²⁵O in the d5/2–s1/2–d3/2 shell model with a contact force

²⁵O is modelled as nine neutrons outside an inert ¹⁶O core, in the finite basis of the orbits 0d5/2, 1s1/2 and 0d3/2 at ε = 0, 0.9 and 5.1 MeV. They interact only through the contact force −C b³ δ(r₁ − r₂), for oscillator orbitals of length b, with C = 60 MeV. Bound the ground-state energy E, the lowest of 37 levels.

Bounds are rounded outwards (lower ones down, upper ones up). Gaps come from the printed numbers, and each set of other percentages is rounded to sum to 100%, counting any unlisted rest.

Diagonal elements of the interaction V, in MeV:
d5/2–d5/2, J = 0, 2, 4: −3.00, −0.69, −0.29
d5/2–s1/2, J = 2, 3: −0.71, 0
d5/2–d3/2, J = 1…4: 0, −0.34, 0, −1.14
s1/2–s1/2, J = 0: −2.44
s1/2–d3/2, J = 1, 2: 0, −0.48
d3/2–d3/2, J = 0, 2: −2.00, −0.40
Between J = 0 pairs in d5/2, s1/2, d3/2, V ≈ [−3.00, −1.03, −2.45; −1.03, −2.44, −0.84; −2.45, −0.84, −2.00].

Average over all determinants of (d5/2)⁶ (s1/2)² (d3/2)¹. Pair counts times means of the unrounded V are 15·(−0.6000) for d5/2–d5/2, 12·(−0.2976) for d5/2–s1/2, 6·(−0.5000) for d5/2–d3/2, 1·(−2.4405) for s1/2–s1/2 and 2·(−0.2976) for s1/2–d3/2. With Σε = 6.9, this centroid gives E ≤ −11.70.

H is the sum over 36 pairs of V + (ε₁ + ε₂)/8, whose lowest eigenvalues are at least −5.159 (J = 0), −1.845 (J = 2), −1.630 (J = 0) and −0.978 (J = 4). So E ≥ 36·(−5.159) ≥ −185.73. By Sasaki's bound one pair state holds at most (9 − 1)/2 = 4 pairs, so filling the multiplets gives E ≥ 4·(−5.159) + 20·(−1.845) + 4·(−1.630) + 8·(−0.978) ≥ −71.88.

Minimizing ⟨H⟩ over two-body density matrices that obey necessary conditions gives a lower bound. Coupled to good angular momentum, the matrix has 30 entries. D, Q and G require ⟨O†O⟩ ≥ 0 for O = aa, a†a† and a†a, and T1 and T2 require ⟨O†O + OO†⟩ ≥ 0 for a†a†a† and a†a†a, in blocks labelled by the rank of O. Where a row's optimum clearly violates a block not yet imposed, one is named.
conditions | blocks, largest size | E ≥ | gap | violated eigenvalue | time
D | 5, 5 | −185.70 | 3114% | G(1): −6.1 | 20 ms
DQ | 10, 5 | −19.83 | 136% | G(1): −0.50 | 20 ms
DG | 11, 8 | −14.45 | 39% | Q(0): −0.29 | 50 ms
DQG | 16, 8 | −13.56 | 24% | T1(5/2): −0.048 | 50 ms
+T1 | 22, 10 | −13.28 | 18% | T2(1/2): −0.015 | 70 ms
+T2 | 29, 32 | −13.22 | 17% | – | 0.1 s
From above, Hartree–Fock (60 ms) gives −11.74 and diagonalization (37 states, 7 ms) gives −12.25. So −13.22 ≤ E ≤ −12.25 MeV, with the lower bound from the +T2 row, whose own certificate isn't printed. Gaps to that upper bound are shares of 5.57 MeV, the depth of V's lowest eigenvalue.

In the trial state, the DQG certificate's squares make up its gap of 1.31 MeV (G 90%, D 8%, Q 2%). Of its 6 G blocks, these matter most. Listed, from unrounded values, are the lowest eigenvalue at the DQ optimum, the MeV lost if the block is dropped, its squares' value in the trial state, and the main transitions in its leading square.
block | eigenvalue | loss | value | transitions
(1) | −0.50 | 0.57 | 0.87 | 79% d5/2→d5/2, 18% d3/2→d5/2
(3) | −0.50 | 0.070 | 0.18 | 54% d5/2→d5/2, 20% s1/2→d5/2, 19% d5/2→s1/2
(2) | −0.23 | 0.035 | 0.11 | 67% d3/2→d5/2, 22% d3/2→s1/2, 4% d5/2→d3/2

The orbits' occupations (uncertified), and the number of pairs in the fullest J = 0 state, with I the total spin:
optimum | d5/2 | s1/2 | d3/2 | pairs | ⟨I²⟩
DQ | 5.26 | 1.74 | 2.00 | 3.29 | −14.2
DQG | 5.71 | 1.90 | 1.39 | 1.35 | 0.006
+T1 | 5.59 | 1.88 | 1.53 | 1.41 | 0.04
+T2 | 5.54 | 1.85 | 1.61 | 1.51 | 0.02
Hartree–Fock | 6.00 | 2.00 | 1.01 | 1.00 | 3.8
diagonalization | 5.91 | 1.97 | 1.12 | 1.04 | 3.8
The +T2 optimum is still no state, as an odd number of nucleons has ⟨I²⟩ ≥ 3/4.

The lowest level of each of these spins, with the same H, has these two lower bounds and upper bound:
I | DQG | +T2 | E ≤
1/2 | −13.45 | −13.13 | −9.00
3/2 | −12.82 | −12.49 | −12.25
5/2 | −11.47 | −11.19 | −8.23
7/2 | −9.57 | −9.31 | −6.48
9/2 | −7.02 | −6.71 | −6.64
11/2 | −3.25 | −1.66 | −1.65
These figures can't order I = 1/2 against I = 3/2. Above the I = 3/2 level, I = 5/2 lies at 1.06 to 4.26, I = 9/2 lies at 5.54 to 5.85 and I = 7/2 lies at 2.94 to 6.01 MeV, and I = 11/2 lies above it too.